Ground-state conditions that use the Hamiltonian: one C=O bond and two lone pairs of hydroxyacetone with its C2–O3 bond stretched to 1.55 Å

Hydroxyacetone (C₃H₆O₂, SMILES CC(=O)CO, with its heavy atoms numbered from the left), with its C2–O3 bond stretched from 1.21 to 1.55 Å. We keep 8 electrons in 6 delocalized RHF/6-31G orbitals, named by their main parts, and freeze the other 32. Filled in the mean field: 1 = s(O3) + σ(C2–O3), 2 = s(O3) − σ(C2–O3), 3 = p(O3), 4 = π(C2–O3). Empty: 5 = π*(C2–O3), 6 = σ*(C2–O3).

H = Σ h_pq E_pq + ½ Σ (pq|rs)(E_pq E_rs − δ_qr E_ps), where E_pq = a_p†a_q + b_p†b_q, and a and b annihilate up and down electrons. Our bounds are for this finite model, defined by these rounded integrals, with h_pq = h_qp, (pq|rs) = (qp|rs) = (rs|pq) and all others zero. Repulsion integrals under 2 were replaced by their mean field. All energies are in millihartree.
h11 = −5504, h22 = −4455, h33 = −4769, h44 = −4401, h55 = −3045, h66 = −3963, h12 = −208, h13 = 9, h16 = 597, h26 = −699, h35 = −2, h36 = −10, h45 = 832
(11|11) = 741, (11|22) = 615, (11|33) = 706, (11|44) = 636, (11|55) = 428, (11|66) = 634, (22|22) = 610, (22|33) = 576, (22|44) = 539, (22|55) = 447, (22|66) = 591, (33|33) = 744, (33|44) = 598, (33|55) = 383, (33|66) = 570, (44|44) = 597, (44|55) = 421, (44|66) = 544, (55|55) = 539, (55|66) = 498, (66|66) = 660
(12|12) = 127, (13|13) = 136, (14|14) = 116, (15|15) = 30, (16|16) = 101, (23|23) = 35, (24|24) = 34, (25|25) = 31, (26|26) = 161, (34|34) = 30, (35|35) = 8, (36|36) = 26, (45|45) = 119, (46|46) = 25, (56|56) = 33
(11|12) = 23, (11|16) = −123, (11|26) = 117, (11|36) = 2, (11|45) = −150, (22|12) = 27, (22|16) = −22, (22|26) = 57, (22|45) = −77, (33|12) = 70, (33|13) = −5, (33|16) = −108, (33|26) = 136, (33|35) = 2, (33|36) = 3, (33|45) = −156, (44|12) = 37, (44|13) = −2, (44|16) = −83, (44|26) = 86, (44|36) = 2, (44|45) = −130, (55|12) = −55, (55|16) = 2, (55|26) = −77, (55|45) = 50, (66|12) = −49, (66|13) = −3, (66|16) = −74, (66|26) = 12, (66|36) = 2, (66|45) = −51
(12|16) = 25, (12|26) = 99, (12|45) = −69, (13|23) = 36, (13|36) = −31, (14|15) = −48, (14|24) = 20, (14|25) = −34, (14|46) = −19, (14|56) = 27, (15|24) = −21, (15|25) = 4, (15|46) = 15, (15|56) = 2, (16|26) = −53, (16|36) = −2, (16|45) = 54, (23|36) = 9, (24|25) = −2, (24|46) = 2, (24|56) = −17, (25|46) = −13, (25|56) = −22, (26|45) = −109, (34|35) = −15

We want to raise a lower bound on the energy E of the lowest singlet by using that it is an eigenstate, and not just any state. The variational 2-RDM (two-electron reduced density matrix) lower bound, or bootstrap, is a semidefinite program. Its unknowns are the one- and two-body moments (expectation values), and it minimizes ⟨H⟩ under conditions that the true state meets. The moments that it finds, the minimizer, need not be those of any state. They can be taken real, and averaged over spin rotations. They obey the sum rules ⟨N⟩ = 8, ⟨E_pq N⟩ = 8⟨E_pq⟩ and ⟨S²⟩ = 0, with ⟨b_p†a_q S₊⟩ = 0 since S₊ = Σ a_p†b_p annihilates a singlet. The usual conditions are ⟨O†O⟩ ≥ 0 for every O that removes two electrons (the P condition), adds two (Q) or moves one (G), and each splits into a singlet and a triplet block by the spin of O. We first tried the removal, attachment and spin-flip conditions below on top of P, Q and G, with thresholds just under the exact ones, but together they closed under 1% of the gap. So, to give them more to do, we start with G alone. At each step we try further conditions, going on to larger ones, up to a limit, if none gains much. We shortlist them by their results, and from that list keep the cheapest that gains at least nine tenths as much as the best.

For orbital 1, say, α1 = a1†a1, β1 = b1†b1, α1′ = 1 − α1, n1 = E11, m1 = 2 − n1, S1 is its spin, and z1, s1 and d1 project on zero, single and double occupation. A configuration lists the number of electrons in each orbital. The upper bound comes from a trial state, here the lowest singlet eigenvector, at −21930.155. Its main configurations, with their weights rounded down, are 222200 88.7%, 222110 3.3%, 212111 2.9%, 222020 2.6%, 202202 0.90%, 122111 0.36%. Numbers are computed in floating point unless they are called proved. Proved bounds are rounded outwards. Unproved energies and gains can be off by 1 in their last digit, as we round them so that they add up. Working uses the printed numbers, an expectation value given without working uses the unrounded moments, and a 0 may be a small number rounded.

If O takes the state into sectors whose energies are all at least E + Δ, then ⟨O†[H, O]⟩ ≥ Δ⟨O†O⟩. With O a combination of single annihilators (removal) or creators (attachment), this is a matrix condition on the two-body moments, as in the extended Koopmans theorem. For spin flips, O is a combination of the a_p†b_q, and we add the same inequality for O†, which cancels the three-body terms.

We need proved thresholds Δ. The trial state proves E ≤ −21930.154, and P, Q and G prove these bounds on the neighbouring sectors, all rounded outwards.
Removing an electron gives a doublet, at least −21512.576. So removal energies are at least −21512.576 − (−21930.154) ≥ 417.
Adding an electron gives a doublet, at least −21775.981. So attachment energies are at least −21775.981 − (−21930.154) ≥ 154.
Flipping a spin gives a triplet, at least −21796.724. So spin-flip energies are at least −21796.724 − (−21930.154) ≥ 133.

Step 1. G alone gives −21953.433, which leaves a gap of 23.278. We show a few of the moments, rounded, in units of 10⁻³. We mostly pick ones that differ a lot from the trial state's, or that a test below depends on.
moment | meaning | trial state | minimizer
m3 | holes in p(O3) | 1 | 33
n5 | electrons in π*(C2–O3) | 128 | 186
S3·S5 | spin correlation of p(O3) and π*(C2–O3) | 0 | −15
E54 | an electron from π(C2–O3) to π*(C2–O3) | 204 | 201
E31² | a pair from orbital 1 to p(O3) | 1 | −23
E62² | a pair from orbital 2 to σ*(C2–O3) | −187 | −281
E23E31 | electrons from p(O3) to orbital 2 and from orbital 1 to p(O3) | 0 | 7
Against the trial state, the minimizer changes the terms of H that move no electrons by +47.94. Among the others, it saves most on moving a pair from orbital 2 to σ*(C2–O3) (−15.13), then an electron from π(C2–O3) to π*(C2–O3) (−12.24), then a pair from orbital 1 to σ*(C2–O3) (−12.09).
With K = n5 + n6 electrons excited, ⟨K(K − 1)⟩/⟨K⟩ would be 1 for double excitations alone. It is 0.88 in the trial state and 1.22 in the minimizer, whose excitations come in larger bunches.

The largest Δ at which each condition holds in the trial state is 455 for removal, 163 for attachment and 148 for spin flips, and in the minimizer 448, 179 and 9. That leaves out the eigenvectors of the right-hand side's matrix with eigenvalues under 0.0001.

At each step we search separately for broken removal, attachment and spin-flip inequalities, and reserve up to two numbered tests for them in this step, and up to one in each later step, even if other kinds of test promise more. To find the other numbered tests, we scan thousands of simple inequalities at the minimizer, and pick a few that it breaks, favouring short ones with a large estimated gain.

(1) This tests the energy of flipping a spin in p(O3), with O = a3†b3. We write out the commutator's largest terms, with the moments as plain numbers, and add the others last.
⟨[O†, [H, O]]⟩ = ⟨40 E53E34 − 96 E23E31 + 48 E21m3 + 80 S3·S4 + (64/3) S3·S5 + (1088/3) S1·S3 − (124/3) E61m3 + …⟩ = 40(0.0171) − 96(0.0065) + 48(0.0116) + 80(−0.0045) + (64/3)(−0.015) + (1088/3)(0.0005) − (124/3)(−0.0027) + 0.03 ≈ 0.26
⟨O†O + OO†⟩ = ⟨m3 − 2 z3⟩ = 0.0265
With Δ = 133, ⟨[O†, [H, O]]⟩ − Δ⟨O†O + OO†⟩ = 0.26 − 133(0.0265) ≈ −3.26, which is impossible. The trial state gives 0.01.

(2) An orbital that is empty or doubly occupied acts as a spin ½ (Anderson's pseudospin), which adding a pair flips. W = ¼[(n1 − 1)(n3 − 1) − (E13² + E31²)] is a product of the pseudospins of orbital 1 and p(O3). It is ¼ or −¾ if neither is singly occupied, and otherwise 0. So W ≤ ¼(1 − s3).
⟨¼(1 − s3) − W⟩ = ⟨¼ m1 + ½ z3 − ¼ m1m3 + ½ E31²⟩ = ¼(19) + ½(3) − ¼(0) + ½(−23) = −5.25, which is impossible. The trial state gives 2.9.

Erdahl's T2 condition is ⟨O†O + OO†⟩ ≥ 0 for any sum O of products of a creator followed by two annihilators. The three-body terms cancel. T2′ extends T2 by letting each of its two squares add its own single annihilators, on any of the same orbitals, to O. Three sets in braces give the orbitals for each of O's three factors. Doublet or quartet limits O to that spin. We can ask that a few orbitals have a positive reduced density matrix, with only the electron numbers and spins that the other orbitals can complete. Its higher moments are new unknowns, shared with any other condition on those orbitals.
A condition's cost is its number of Lagrange multipliers: one for an equation or inequality, and r(r + 1)/2 for each spin block with r rows, which makes 2034 for P, Q and G. Its least eigenvalue is that of its matrix at the current minimizer, in the moments' units, with a row for each distinct product of operators. Its gain is the rise in the bound when we add it and solve again. A density matrix has a row for each allowed state. Higher moments are chosen to make the least eigenvalue as large as possible, even where kept conditions share them.
To search for good orbitals for a type of condition, we estimate the gains of many choices, solve with up to three of the most promising, and list the best. Other candidates may just take the orbitals of a numbered test. In all we solve with 14 conditions, and list 12.
condition | cost | least eigenvalue | gain
(1) alone | 1 | – | 0.900
density matrix of {1,3} | 15 | −2.4 | 0.524
T2′ on {3}†{4}{4} | 15 | −1.3 | 0.030
attachment energies ≥ 154 | 21 | – | 0.000
removal energies ≥ 417 | 21 | – | 0.000
quartet T2 on {3,4}†{3,5}{4,5} | 21 | −28 | 2.043
(2) for every choice of orbitals | 30 | – | 0.453
triplet P | 120 | 5.7 | 0.000
triplet Q | 120 | −5.5 | 2.565
singlet P | 231 | −30 | 2.360
singlet Q | 231 | −85 | 17.460
spin-flip energies ≥ 133 | 666 | – | 2.800
We keep singlet Q, and the gap falls to 5.818.

Step 2. The unit is now 10⁻⁴.
moment | meaning | trial state | minimizer
m2n6 | holes in orbital 2 times electrons in σ*(C2–O3) | 758 | 907
m4n5 | holes in π(C2–O3) times electrons in π*(C2–O3) | 1853 | 2018
n5n6 | electrons in π*(C2–O3) times electrons in σ*(C2–O3) | 406 | 571
S2·S4 | spin correlation of orbital 2 and π(C2–O3) | −88 | −51
E62² | a pair from orbital 2 to σ*(C2–O3) | −1870 | −2165

(3) X = n5 − m4, the electrons in π(C2–O3) and π*(C2–O3) less 2, takes integer values, so X² ≥ X.
⟨X⟩ = ⟨n5 − m4⟩ = 1379 − 1318 = 61
⟨X²⟩ = ⟨m4 + n5 + 2 z4 + 2 d5 − 2 m4n5⟩ = 1318 + 1379 + 2(351) + 2(338) − 2(2018) = 39
⟨½X(X − 1)⟩ = ½(39) − ½(61) = −11, which is impossible. The trial state gives 21.3.

(4) X = α6 + β6 − α1′ − α2′ takes integer values, so X(X − 1) ≥ 0.
⟨½X(X − 1)⟩ = ⟨α1′ + α2′ + α1′α2′ − α1′α6 − α1′β6 − α2′α6 − α2′β6 + α6β6⟩ = 46 + 322 + 2 − 44 − 29 − 306 − 148 + 139 = −18, which is impossible. The trial state gives 15.4. Mixing in 18/33.4 ≈ 54% of the trial state would repair it, so alone it can close at most that much of the gap.

The stability condition is ⟨[O†, [H, O]]⟩ ≥ 0 for every combination O of the E_pq, which keeps N and S and so can't lower the energy.
We solve with 24 conditions, and list 13. From a long list like this one we also drop some at random, but never the best of all.
condition | cost | least eigenvalue | gain
(4) alone | 1 | – | 0.095
(3) for every choice of orbitals | 15 | – | 0.019
removal energies ≥ 417 | 21 | – | 0.000
attachment energies ≥ 154 | 21 | – | 0.000
quartet T2 on {2,4,5,6}†{2,5}{4,5} | 78 | −55 | 0.622
density matrix of {2,4,5} | 91 | −5.5 | 0.887
triplet P | 120 | −3.1 | 0.008
triplet Q | 120 | −16 | 0.361
quartet T2 on {2,4,6}†{2,5,6}{4,5,6} | 171 | −45 | 1.265
T2′ on {1,2,6}†{5}{4,5} | 196 | −70 | 0.674
singlet P | 231 | −129 | 0.437
stability condition | 666 | – | 0.000
spin-flip energies ≥ 133 | 666 | – | 0.050
The last addition has cut the gain of spin-flip energies ≥ 133 from 2.800 to 0.050. We keep quartet T2 on {2,4,6}†{2,5,6}{4,5,6}, and the gap falls to 4.553.

Step 3.
moment | meaning | trial state | minimizer
n5 | electrons in π*(C2–O3) | 1277 | 1407
m2n6 | holes in orbital 2 times electrons in σ*(C2–O3) | 758 | 844
m4n5 | holes in π(C2–O3) times electrons in π*(C2–O3) | 1853 | 2041
S3·S5 | spin correlation of p(O3) and π*(C2–O3) | 0 | −27
E54 | an electron from π(C2–O3) to π*(C2–O3) | 2039 | 2092

(5) This tests the amplitude for moving an electron from orbital 1 to orbital 2 with the T2 operators u = b4†a2a6, v = b4†a1a6, w = b6†a5a6 and x = b2†a2a4, writing (u,v) for ⟨u†v + vu†⟩.
(u,u) = ⟨α2β4′α6 + α2′β4α6′⟩ = ⟨α2′ − α2′β4′ − α2′α6 + β4′α6⟩ = 301 − 119 − 292 + 131 = 21
(v,v) = ⟨α1β4′α6 + α1′β4α6′⟩ = ⟨α1′ − α1′β4′ − α1′α6 + β4′α6⟩ = 48 − 20 − 50 + 131 = 109
(w,w) = ⟨α5α6β6′ + α5′α6′β6⟩ = ⟨β6 + α5α6 − α5β6 − α6β6⟩ = 352 + 88 − 148 − 159 = 133
(x,x) = ⟨α2β2′α4 + α2′β2α4′⟩ = ⟨β2′ − α2′β2′ + α2′α4′ − β2′α4′⟩ = 301 − 121 + 68 − 119 = 129
(u,v) = ⟨−a2†a1 + a2†a1β4′ + a2†a1α6⟩ = −103 + 45 + 106 = 48
(u,w) = ⟨−a2†b6†b4a5⟩ = −46
(u,x) = ⟨−a6†b2†b4a4⟩ = −19
(v,w) = ⟨−a1†b6†b4a5⟩ = 9
(v,x) = 0
(w,x) = 0
For O = 5u − 2v + 2w + x, (O,O) = 25(21) + 4(109) + 4(133) + 129 − 20(48) + 20(−46) + 10(−19) − 8(9) − 4(0) + 4(0) = −520, which is impossible. The trial state gives 92. So alone it can close at most 520/612 ≈ 85% of the gap.

(6) This tests the amplitude for moving two electrons from π(C2–O3) and π*(C2–O3) to orbital 2 and σ*(C2–O3) with the Q operators u = b1†b6†, v = b2†b6† and w = b4†b5†.
⟨u†u⟩ = ⟨β1′β6′⟩ = ⟨β1′ − β1′β6⟩ = 48 − 50 = −2, which is already impossible
⟨v†v⟩ = ⟨β2′β6′⟩ = ⟨β2′ − β2′β6⟩ = 301 − 292 = 9
⟨w†w⟩ = ⟨β4′β5′⟩ = ⟨β4′ − β4′β5⟩ = 682 − 671 = 11
⟨u†v⟩ = ⟨−b2†b1 + b2†b1β6⟩ = −103 + 106 = 3
⟨u†w⟩ = ⟨b1†b6†b5b4⟩ = −4
⟨v†w⟩ = ⟨b2†b6†b5b4⟩ = 17
For O = u − v + w, ⟨O†O⟩ = −2 + 9 + 11 − 2(3) + 2(−4) − 2(17) = −30, which is impossible. The trial state gives 9. So alone it can close at most 30/39 ≈ 77% of the gap.

T1 is like T2, but for products of three annihilators. Braces limit O to some orbitals.
We solve with 22 conditions, and list 12.
condition | cost | least eigenvalue | gain
(6) alone | 1 | – | 0.230
(5) alone | 1 | – | 0.309
(5) with any coefficients | 10 | −17 | 0.341
attachment energies ≥ 154 | 21 | – | 0.000
removal energies ≥ 417 | 21 | – | 0.000
triplet P | 120 | 7.8 | 0.000
triplet Q | 120 | −14 | 0.348
T1 on {1,2,5,6} | 220 | −18 | 0.240
singlet P | 231 | −39 | 0.252
quartet T2 on {2,4,5}†{1,2,6}{2,4,5,6} | 378 | −25 | 1.067
density matrix of {2,4,5,6} | 507 | −2.4 | 1.606
spin-flip energies ≥ 133 | 666 | – | 0.212
The last addition has raised the gain of spin-flip energies ≥ 133 from 0.050 to 0.212. We keep the density matrix of {2,4,5,6}, and the gap falls to 2.947.

Step 4.
moment | meaning | trial state | minimizer
m3 | holes in p(O3) | 7 | 40
m3m4 | holes in p(O3) times holes in π(C2–O3) | 0 | −13
S3·S4 | spin correlation of p(O3) and π(C2–O3) | 0 | −4
S3·S5 | spin correlation of p(O3) and π*(C2–O3) | 0 | −19
E62E54 | electrons from orbital 2 to σ*(C2–O3) and from π(C2–O3) to π*(C2–O3) | 3011 | 3102
Against the trial state, the minimizer changes the terms of H that move no electrons by +5.50. Among the others, it saves most on moving two electrons from orbital 2 and π(C2–O3) to π*(C2–O3) and σ*(C2–O3) (−1.75), then a pair from orbital 1 to σ*(C2–O3) (−1.65), then an electron from orbital 1 to σ*(C2–O3) (−1.24).

(7) This tests the spins and occupations of p(O3) and π(C2–O3) with the Q operators u = a3†b4† and v = b3†a4†.
⟨u†u⟩ = ⟨α3′β4′⟩ = −2, which is already impossible
⟨v†v⟩ = ⟨β3′α4′⟩ = −2, which is already impossible
⟨u†v⟩ = ⟨−a3†b4†b3a4⟩ = −3
For O = u + v, ⟨O†O⟩ = −2 + (−2) + 2(−3) = −10, which is impossible. The trial state gives 0.1.

We solve with 14 conditions, and list 11.
condition | cost | least eigenvalue | gain
(7) for every choice of orbitals | 15 | – | 0.083
density matrix of {3,4} | 15 | −1.1 | 0.062
attachment energies ≥ 154 | 21 | – | 0.000
removal energies ≥ 417 | 21 | – | 0.000
triplet Q | 120 | −15 | 0.400
triplet P | 120 | 15 | 0.000
singlet P | 231 | −14 | 0.157
quartet T2 on {2,4,5}†{1,2,6}{2,4,5,6} | 378 | −17 | 0.463
T2′ on {1,2,4}†{6}{1,2,4} | 396 | −11 | 0.287
quartet T2 on {1,2,4}†{1,4,5,6}{2,4,5,6} | 465 | −16 | 0.830
spin-flip energies ≥ 133 | 666 | – | 0.273
We keep quartet T2 on {1,2,4}†{1,4,5,6}{2,4,5,6}, and the gap falls to 2.117.

Step 5.
moment | meaning | trial state | minimizer
m2 | holes in orbital 2 | 560 | 592
n6 | electrons in σ*(C2–O3) | 641 | 679
m3n5 | holes in p(O3) times electrons in π*(C2–O3) | 1 | 21
E54m3 | an electron from π(C2–O3) to π*(C2–O3), times holes in p(O3) | −1 | −14
E62E54 | electrons from orbital 2 to σ*(C2–O3) and from π(C2–O3) to π*(C2–O3) | 3011 | 3111

(8) This tests the amplitude for moving an electron from π(C2–O3) to π*(C2–O3) with the Q operators u = b3†b4† and v = b3†b5†.
⟨u†u⟩ = ⟨β3′β4′⟩ = 1
⟨v†v⟩ = ⟨β3′β5′⟩ = ⟨β3′ − β3′β5⟩ = 10 − 7 = 3
⟨u†v⟩ = ⟨−b5†b4β3′⟩ = 4
For O = u − v, ⟨O†O⟩ = 1 + 3 − 2(4) = −4, which is impossible. The trial state gives 2.8.

We solve with 27 conditions, and list 13.
condition | cost | least eigenvalue | gain
removal energies ≥ 417 | 21 | – | 0.000
attachment energies ≥ 154 | 21 | – | 0.000
(8) for every choice of orbitals | 60 | – | 0.011
density matrix of {3,4,5} | 91 | −0.41 | 0.026
triplet Q | 120 | −3.5 | 0.059
triplet P | 120 | 13 | 0.000
singlet P | 231 | −11 | 0.079
quartet T2 on {2,4,5}†{1,2,6}{2,4,5,6} | 378 | −1.3 | 0.017
T2′ on {1,2,4,5,6}†{5,6}{5,6} | 480 | −6.2 | 0.246
density matrix of {1,2,4,6} | 507 | −0.26 | 0.764
spin-flip energies ≥ 133 | 666 | – | 0.045
all of T1 | 2695 | −15 | 0.370
T2′ on {1,2,4,5,6}†{2,6}{1,2,5,6} | 2810 | −11 | 0.281
We keep the density matrix of {1,2,4,6}, and the gap falls to 1.353.

How much does the threshold matter? The least spin-flip energy, from the sectors' lowest eigenvalues, is 147.2. We impose the spin-flip condition with several thresholds, valid or not.
Δ | bound at the start | with our other additions
−67 | −21953.433 | −21931.508
133 | −21950.633 | −21931.494
152 | −21948.330 | −21931.412
167 | −21945.206 | −21930.211
247 | over 100 above the trial state | over 100 above the trial state
From Δ = 247 on, a result lies above the trial state's −21930.155. So a threshold that is only guessed can give a false bound.

Our five additions cost 1881. Leaving out each addition in turn would lose 4.414, 0.000, 1.749, 0.037 and 0.764. So quartet T2 on {2,4,6}†{2,5,6}{4,5,6} could now be dropped. For comparison, P, Q and G leave 4.423 alone, or 0.518 with all of T2′.

For the conditions that we kept, the Lagrange multipliers write H as a constant plus terms with nonnegative expectation values (a sum-of-squares certificate, too long to print). Rounding them and the trial state, checking in exact arithmetic and rounding the result outwards proves −21931.508 ≤ E ≤ −21930.154.
Evaluating the certificate in the trial state shows where the remaining gap is, rounded so as to add up: 0.927 in G, 0.152 in singlet Q, 0.165 in the density matrix of {2,4,5,6}, 0.051 in quartet T2 on {1,2,4}†{1,4,5,6}{2,4,5,6} and 0.058 in the density matrix of {1,2,4,6}. The other condition has under 0.001.